Casimir bounds for Cr₁₅ as a 15-site fragment of the triangular lattice

All 15 sites are Cr³⁺ (s = 3/2). H = Σ J Sᵢ·Sⱼ over 28 bonds (model values, cm⁻¹):
J = 20 on 2–3, 2–4, 2–5, 3–5, 4–5, 5–6, 5–7, 5–8, 6–8, 6–9, 7–8, 7–10, 8–9, 8–10, 8–11, 9–11, 10–11, 11–12, 11–13, 11–14, 12–14, 13–14
J = 4 on 1–2, 3–6, 4–7, 9–12, 10–13, 14–15
Bound E₀, the lowest of its 1.1×10⁹ energies, by splitting H into solvable pieces.

Bounds are rounded outwards (lower ones down, upper ones up). Gaps, the slack and its shares come from the printed numbers.

If H is a sum of pieces, E₀ is at least the sum of their lowest eigenvalues. S(A) sums the spins on the sites A, so S(A)² = Σ s(s+1) + 2Σ Sᵢ·Sⱼ. Two such spins of sizes a and b, coupled to c (written a ⊗ b → c), have S(A)·S(B) = [c(c+1) − a(a+1) − b(b+1)]/2. Images are under the 4 symmetries generated by (3 4)(6 7)(9 10)(12 13) and (1 15)(2 14)(3 12)(4 13)(5 11)(6 9)(7 10).

Minimizing each bond, E₀ ≥ −6×4×(3/2)×(3/2 + 1) − 22×20×(3/2)×(3/2 + 1) = −1740. That would need S₅·S(2,3,4,6,7,8) = −6×3.75 = −22.5, below its minimum −15.

A star is a site with some of its neighbours. A linear program shares the couplings among stars:
  10 S₅·S(2,3,4,6,8) ≥ −10×(3/2)×(15/2 + 1) = −127.5; likewise S₅·S(2,3,4,7,8), S₁₁·S(8,9,12,13,14) and S₁₁·S(8,10,12,13,14)
  4 S₆·S(3,5,8,9) ≥ −4×(3/2)×(6 + 1) = −42; likewise S₇·S(4,5,8,10), S₉·S(6,8,11,12) and S₁₀·S(7,8,11,13)
  10 S₈·S(6,7,9,10) ≥ −10×(3/2)×(6 + 1) = −105
  4 S₂·S(1,3,4) ≥ −4×(3/2)×(9/2 + 1) = −33; likewise S₁₄·S(12,13,15)
  6 S₆·S(5,8,9) ≥ −6×(3/2)×(9/2 + 1) = −49.5; likewise S₇·S(5,8,10), S₉·S(6,8,11) and S₁₀·S(7,8,11)
  16 S₂·S(3,4) ≥ −16×(3/2)×(3 + 1) = −96; likewise S₁₄·S(12,13)
Pairs in several pieces get their full J: 16 + 4 = 20 on 2–3; 2×10 = 20 on 2–5, 3–5, 5–8; 10 + 6 + 4 = 20 on 5–6, 6–8; 2×6 + 2×4 = 20 on 6–9 (and pairs equivalent by symmetry). So E₀ ≥ −4×127.5 − 4×42 − 105 − 2×33 − 4×49.5 − 2×96 = −1239. No weights do better: ⟨Sᵢ·Sⱼ⟩ = −2.25 on 1–2, 2–5, 3–6, 5–6, 5–8; −3 on 2–3, 3–5; −2.625 on 6–8; −3.375 on 6–9 (and images) obeys all such inequalities at this energy. But it makes S(6,8,9)² = 11.25 + 2×(−2×2.625 − 3.375) = −6, below its minimum 0.75.

Adding triangles:
  6 S₅·S(3,4,6,7) ≥ −6×(3/2)×(6 + 1) = −63; likewise S₁₁·S(9,10,12,13)
  4 S₂·S(1,3,4) ≥ −4×(3/2)×(9/2 + 1) = −33; likewise S₁₄·S(12,13,15)
  6 S₂·S(3,4) ≥ −6×(3/2)×(3 + 1) = −36; likewise S₁₄·S(12,13)
  5 S(2,3,5)² ≥ 5×(1/2)×(3/2) = 3.75; likewise S(2,4,5)², S(11,12,14)² and S(11,13,14)²
  2 S(3,5,6)² ≥ 2×(1/2)×(3/2) = 1.5; likewise S(4,5,7)², S(9,11,12)² and S(10,11,13)²
  5 S(5,6,8)² ≥ 5×(1/2)×(3/2) = 3.75; likewise S(5,7,8)², S(8,9,11)² and S(8,10,11)²
  5 S(6,8,9)² ≥ 5×(1/2)×(3/2) = 3.75; likewise S(7,8,10)²
  10 S₆·S₉ ≥ −10×(3/2)×(3/2 + 1) = −37.5; likewise S₇·S₁₀
Pairs in several pieces get their full J: 10 + 6 + 4 = 20 on 2–3, 3–5, 5–6; 2×10 = 20 on 2–5, 5–8, 6–8, 6–9 (and pairs equivalent by symmetry). Subtract the squares' s(s+1) terms, 174×3.75 = 652.5. So E₀ ≥ −2×63 − 2×33 − 2×36 + 4×3.75 + 4×1.5 + 4×3.75 + 2×3.75 − 2×37.5 − 652.5 = −948. Bicliques such as S(2,5)·S(3,4) gain nothing.

Any state's mean energy bounds E₀ from above. A collinear state with 2, 5, 9, 10, 12, 13, 15 down frustrates 2–5, 3–6, 4–7, 6–8, 7–8, 8–11, 9–12, 10–13, 11–14 and gives −17×45 − 2×9 + 4×9 + 5×45 = −522. In a coupled state Sᵢ acts as gᵢS(A) (projection theorem), with g = 1 at first. Joining A to B adds the energy K times the product S(A)·S(B), where K = Σ J gᵢgⱼ over the bonds between them:
  Align S(3,4) to 3: g = 1/2.
  Align S(6,7) to 3: g = 1/2.
  Align S(9,10) to 3: g = 1/2.
  Align S(12,13) to 3: g = 1/2.
  S(12,13) with S₁₄, 3 ⊗ 3/2 → 3/2: product (3.75 − 12 − 3.75)/2 = −6, K = 2×20×(1/2) = 20, energy −120; g scales by (12 − 6)/3.75 = 8/5 and −3/5.
  S(9,10) with S(12,13,14), 3 ⊗ 3/2 → 9/2: product (24.75 − 12 − 3.75)/2 = 4.5, K = 2×4×(1/2)×(4/5) = 3.2, energy 14.4; g scales by (12 + 4.5)/24.75 = 2/3 and 1/3.
  S(9,10,12,13,14) with S₁₁, 9/2 ⊗ 3/2 → 3: product (12 − 24.75 − 3.75)/2 = −8.25, K = 2×20×(1/3) + 2×20×(4/15) + 20×(−1/5) = 20, energy −165; g scales by (24.75 − 8.25)/12 = 11/8 and −3/8.
  S₅ with S(9…14), 3/2 ⊗ 3 → 9/2: product (24.75 − 3.75 − 12)/2 = 4.5, K = 0, energy 0; g scales by (3.75 + 4.5)/24.75 = 1/3 and 2/3.
  S(6,7) with S₈, 3 ⊗ 3/2 → 5/2: product (8.75 − 12 − 3.75)/2 = −3.5, K = 2×20×(1/2) = 20, energy −70; g scales by (12 − 3.5)/8.75 = 34/35 and 1/35.
  S₂ with S(3,4), 3/2 ⊗ 3 → 3/2: product (3.75 − 3.75 − 12)/2 = −6, K = 2×20×(1/2) = 20, energy −120; g scales by (3.75 − 6)/3.75 = −3/5 and 8/5.
  S(5,9…14) with S(6,7,8), 9/2 ⊗ 5/2 → 2: product (6 − 24.75 − 8.75)/2 = −13.75, K = 2×20×(1/3)×(17/35) + 20×(1/35)×(1/3) + 2×20×(11/36)×(17/35) + 2×20×(1/35)×(11/36) + 20×(−1/4)×(1/35) = 269/21, energy −14795/84; g scales by (24.75 − 13.75)/6 = 11/6 and −5/6.
  S(2,3,4) with S(5…14), 3/2 ⊗ 2 → 1/2: product (0.75 − 3.75 − 6)/2 = −4.5, K = 20×(−3/5)×(11/18) + 2×20×(11/18)×(4/5) + 2×4×(−17/42)×(4/5) = 3034/315, energy −1517/35; g scales by (3.75 − 4.5)/0.75 = −1 and 2.
  S(2…14) with S₁₅, 1/2 ⊗ 3/2 → 2: product (6 − 0.75 − 3.75)/2 = 0.75, K = 4×(−121/180) = −121/45, energy −121/60; g scales by (0.75 + 0.75)/6 = 1/4 and 3/4.
  S₁ with S(2…15), 3/2 ⊗ 2 → 1/2: product (0.75 − 3.75 − 6)/2 = −4.5, K = 4×(3/20) = 0.6, energy −2.7.
So E₀ ≤ −2×120 + 14.4 − 165 − 70 − 14795/84 − 1517/35 − 121/60 − 2.7 < −684.79, with S = 1/2.

method | certified E₀ | relative gap to −724.20
28 bonds | ≥ −1740.00 | 140%
+ 253 stars | ≥ −1239.00 | 71%
+ 14 triangles | ≥ −948.00 | 31%
+ 16 bicliques | ≥ −948.00 | 31%
+ mixtures of S(A)², S(B)², S(A)·S(B) on pairs, ≤ 6 connected sites, stars or bicliques (0.8 s) | ≥ −785.99 | 8.5%
SDP, ⟨O†O⟩ ≥ 0 for O linear in the spins (36 moments, <0.1 s) | ≥ −958.96 | 32%
SDP, O quadratic (1557 moments, 4 s) | ≥ −736.11 | 1.6%
collinear | ≤ −522.00 | 28%
coupled | ≤ −684.79 | 5.4%
matrix-product state (80 multiplets kept, S = 7/2, 6 s) | ≤ −724.20 | 0

Uncertified ⟨Sᵢ·Sⱼ⟩, averaged over images, in the matrix-product state (coupled state in brackets): −1.90 (−0.59) on 1–2, −2.87 (−3.00) on 2–3, 1.37 (1.65) on 2–5, −2.18 (−2.20) on 3–5, 0.74 (1.63) on 3–6, −2.00 (−2.49) on 5–6, −1.01 (−0.02) on 5–8, −0.84 (−0.94) on 6–8, −2.60 (−2.04) on 6–9. The last split's slack, −724.2 + 948 = 223.8, divides among its pieces by how far their means in that state (from unrounded correlations) exceed their minima:
piece | mean | minimum | share with images
5 S(2,3,5)² | 19.4 | 3.75 | 28%
5 S(5,6,8)² | 17.8 | 3.75 | 25%
2 S(3,5,6)² | 8.7 | 1.5 | 13%
6 S₅·S(3,4,6,7) | −50.2 | −63 | 11%
10 S₆·S₉ | −26 | −37.5 | 10%
5 S(6,8,9)² | 13.5 | 3.75 | 9%
4 S₂·S(1,3,4) | −30.5 | −33 | 2%
6 S₂·S(3,4) | −34.4 | −36 | 1%
Rounding makes the shares total 99%.